Ground-state bootstrap of a Fermi–Pasta–Ulam–Tsingou chain with fixed ends

On the whole of ℝ⁴, with ħ = 1, H = ½(p_x² + p_y² + p_z² + p_w²) + V and
  V = −0.5[x² + (y − x)² + (z − y)² + (w − z)² + w²] + 0.1[x³ + (y − x)³ + (z − y)³ + (w − z)³ − w³] + 0.25[x⁴ + (y − x)⁴ + (z − y)⁴ + (w − z)⁴ + w⁴].
Bound the ground energy E₀ on both sides.

Bounds, including derived ones, are rounded outwards (lower ones down, upper ones up). Widths and growth factors come from the printed numbers.

Expanded, V = 0.5x⁴ − x³y + 1.5x²y² − xy³ + 0.5y⁴ − y³z + 1.5y²z² − yz³ + 0.5z⁴ − z³w + 1.5z²w² − zw³ + 0.5w⁴ + 0.3x²y − 0.3xy² + 0.3y²z − 0.3yz² + 0.3z²w − 0.3zw² − x² + xy − y² + yz − z² + zw − w². The ground state is invariant under (x, y, z, w) → (−w, −z, −y, −x). The partial derivatives of V are
  V_x = 2x³ − 3x²y + 3xy² − y³ + 0.6xy − 0.3y² − 2x + y
  V_y = −x³ + 3x²y − 3xy² + 2y³ − 3y²z + 3yz² − z³ + 0.3x² − 0.6xy + 0.6yz − 0.3z² + x − 2y + z
  V_z = −y³ + 3y²z − 3yz² + 2z³ − 3z²w + 3zw² − w³ + 0.3y² − 0.6yz + 0.6zw − 0.3w² + y − 2z + w
  V_w = −z³ + 3z²w − 3zw² + 2w³ + 0.3z² − 0.6zw + z − 2w
Stationarity, ⟨[H, O]⟩ = 0, gives
  O = xp_x: ⟨p_x²⟩ = 2⟨x⁴⟩ − 3⟨x³y⟩ + 3⟨x²y²⟩ − ⟨xy³⟩ + 0.6⟨x²y⟩ − 0.3⟨xy²⟩ − 2⟨x²⟩ + ⟨xy⟩
  O = yp_y: ⟨p_y²⟩ = −⟨x³y⟩ + 3⟨x²y²⟩ − 3⟨xy³⟩ + 2⟨y⁴⟩ − 3⟨y³z⟩ + 3⟨y²z²⟩ − ⟨yz³⟩ + 0.3⟨x²y⟩ − 0.6⟨xy²⟩ + 0.6⟨y²z⟩ − 0.3⟨yz²⟩ + ⟨xy⟩ − 2⟨y²⟩ + ⟨yz⟩
  O = p_x: 2⟨x³⟩ − 3⟨x²y⟩ + 3⟨xy²⟩ − ⟨y³⟩ + 0.6⟨xy⟩ − 0.3⟨y²⟩ − 2⟨x⟩ + ⟨y⟩ = 0
  O = p_y: −⟨x³⟩ + 3⟨x²y⟩ − 3⟨xy²⟩ + 2⟨y³⟩ − 3⟨y²z⟩ + 3⟨yz²⟩ − ⟨z³⟩ + 0.3⟨x²⟩ − 0.6⟨xy⟩ + 0.6⟨yz⟩ − 0.3⟨z²⟩ + ⟨x⟩ − 2⟨y⟩ + ⟨z⟩ = 0
  O = xp_y − yp_x: −⟨x⁴⟩ + ⟨x³y⟩ − ⟨xy³⟩ − 3⟨xy²z⟩ + 3⟨xyz²⟩ − ⟨xz³⟩ + ⟨y⁴⟩ + 0.3⟨x³⟩ − 0.6⟨x²y⟩ − 0.6⟨xy²⟩ + 0.6⟨xyz⟩ − 0.3⟨xz²⟩ + 0.3⟨y³⟩ + ⟨x²⟩ + ⟨xz⟩ − ⟨y²⟩ = 0
  O = xp_z − zp_x: −2⟨x³z⟩ + 3⟨x²yz⟩ − ⟨xy³⟩ − 3⟨xyz²⟩ + 2⟨xz³⟩ − 3⟨xz²w⟩ + 3⟨xzw²⟩ − ⟨xw³⟩ + ⟨y³z⟩ + 0.3⟨xy²⟩ − 1.2⟨xyz⟩ + 0.6⟨xzw⟩ − 0.3⟨xw²⟩ + 0.3⟨y²z⟩ + ⟨xy⟩ + ⟨xw⟩ − ⟨yz⟩ = 0
So E₀ = ⟨ε⟩, with ε = 1.5x⁴ − 3x³y + 4.5x²y² − 3xy³ + 1.5y⁴ − 3y³z + 4.5y²z² − 3yz³ + 1.5z⁴ − 3z³w + 4.5z²w² − 3zw³ + 1.5w⁴ + 0.75x²y − 0.75xy² + 0.75y²z − 0.75yz² + 0.75z²w − 0.75zw² − 2x² + 2xy − 2y² + 2yz − 2z² + 2zw − 2w².

Every state has ⟨O†O⟩ ≥ 0, and the ground state also has ⟨O†[H, O]⟩ ≥ 0, as O cannot lower its energy. For O = ∂_x + W, with a polynomial W, these are ⟨P⟩ ≥ 0 and ⟨N⟩ ≥ 0, where
  P = xV_x + W² − W_x, N = ½V_xx − 2WV_x + 0.5|∇W|², and likewise in the other variables.

From above:
  O = ∂_x + 2.4x − 0.1y: N₁ = −9.6x⁴ + 14.8x³y − 15x²y² + 5.4xy³ − 0.2y⁴ − 2.88x²y + 1.56xy² − 0.06y³ + 12.6x² − 8.2xy + 1.7y² + 0.3y + 1.885
  O = ∂_y − 0.1x + 2.9y: N₂ = −0.2x⁴ + 6.4x³y − 18x²y² + 17.8xy³ − 0.6xy²z + 0.6xyz² − 0.2xz³ − 11.6y⁴ + 17.4y³z − 17.4y²z² + 5.8yz³ + 0.06x³ − 1.86x²y + 3.48xy² + 0.12xyz − 0.06xz² − 3.48y²z + 1.74yz² + 1.7x² − 9.2xy + 0.2xz + 14.6y² − 8.8yz + 1.5z² − 0.3x + 0.3z + 3.21
  O = ∂_z + 2.9z − 0.1w: N₃ = 5.8y³z − 0.2y³w − 17.4y²z² + 0.6y²zw + 17.4yz³ − 0.6yz²w − 11.6z⁴ + 17.8z³w − 18z²w² + 6.4zw³ − 0.2w⁴ − 1.74y²z + 0.06y²w + 3.48yz² − 0.12yzw − 3.48z²w + 1.86zw² − 0.06w³ + 1.5y² − 8.8yz + 0.2yw + 14.6z² − 9.2zw + 1.7w² − 0.3y + 0.3w + 3.21
  O = ∂_w − 0.1z + 2.4w: N₄ = −0.2z⁴ + 5.4z³w − 15z²w² + 14.8zw³ − 9.6w⁴ + 0.06z³ − 1.56z²w + 2.88zw² + 1.7z² − 8.2zw + 12.6w² − 0.3z + 1.885
  −ε − 0.17N₁ − 0.14N₂ − 0.14N₃ − 0.17N₄ − 0.01V_x − 0.01V_y + 0.01V_z + 0.01V_w = 0.16x⁴ − 0.412x³y + 0.57x²y² − 0.41xy³ + 0.084xy²z − 0.084xyz² + 0.028xz³ + 0.158y⁴ − 0.248y³z + 0.028y³w + 0.372y²z² − 0.084y²zw − 0.248yz³ + 0.084yz²w + 0.158z⁴ − 0.41z³w + 0.57z²w² − 0.412zw³ + 0.16w⁴ − 0.0184x³ − 0.0024xy² − 0.0168xyz + 0.0084xz² − 0.0098y³ + 0.0408y²z − 0.0084y²w − 0.0408yz² + 0.0168yzw + 0.0098z³ + 0.0024z²w + 0.0184w³ − 0.383x² + 0.682xy − 0.028xz − 0.537y² + 0.452yz − 0.028yw − 0.537z² + 0.682zw − 0.383w² + 0.052x + 0.011y − 0.011z − 0.052w − 1.5397
This is −2.5 plus a sum of squares, whose exact Gram matrix has size 14.
Hence E₀ ≤ 2.5.

Give weight 1 to x, y, z and w and weight 2 to each momentum. Both conditions, for all O up to a total weight, and stationarity, for products of two such O, form a semidefinite program in the moments. Its least and greatest ⟨H⟩ bound E₀, and its duals are checked exactly. The width between the bounds is relative to the zero-point energy, E₀ − min V ≈ 2.16.

constraints | free moments | lower | upper | width | seconds
⟨V⟩ with position moments only | 37 | −1.3006 | none | — | 0.04
weight 2, without ⟨O†[H, O]⟩ ≥ 0 | 33 | −0.58 | none | — | 0.09
weight 2 (19 operators) | 53 | −0.58 | 1.96 | 1.2 | 0.2
weight 3 (55 operators) | 205 | 0.878 | 1.25 | 0.17 | 6

Trial states give E₀ ≤ 1.22 (Hartree product) and E₀ ≤ 0.913 (20 oscillator states a variable).

With constraints left out at weight 3, each bound's distance from the opposite end of the best interval, [0.878, 0.913], grows by the factor in brackets:

restriction | lower | upper
momenta appear in no product | 0.859 (×1.5) | 1.86 (×2.6)
no O above weight 2 mixes variables | 0.23 (×20) | 1.74 (×2.3)
⟨O†O⟩ only without momenta | −1.56 (×71) | 1.85 (×2.6)
⟨O†[H, O]⟩ ≥ 0 only to weight 2, stationarity kept | −0.58 (×43) | 1.96 (×2.9)
no O of weight 3 acts on y or z | −0.07 (×28) | 1.86 (×2.6)

The same constraints bound other means. The further columns are uncertified.

mean of | certified at weight 3 | a loose optimum at weight 2, without ⟨O†[H, O]⟩ ≥ 0 | Hartree product state
x | [−0.16, 0.22] | 0.011 | 0.11
y | [−0.09, 0.12] | 0.0028 | 0.025
x² | [0.51, 0.76] | 1.11 | 0.45
y² | [0.49, 0.91] | 1.34 | 0.34
xy | [0.14, 0.43] | 0.59 | 0.0026
yw | [0.01, 0.34] | 0.39 | −0.0026
x⁴ | [0.78, 1.21] | 1.23 | 0.53
p_x² | [0.54, 0.74] | 0.30 | 0.60

The covariance of x and y is in [0.11, 0.45], so they are correlated. The variance of x is at least 0.461, so the dipole sum rule makes its polarizability at least 4 × 0.461² ≥ 0.850. The harmonic approximation min V + ½Σω, with min V ≈ −1.248 and ω ≈ 0.78, 1.42, 2.45, 2.72, gives 2.437, which is provably too high.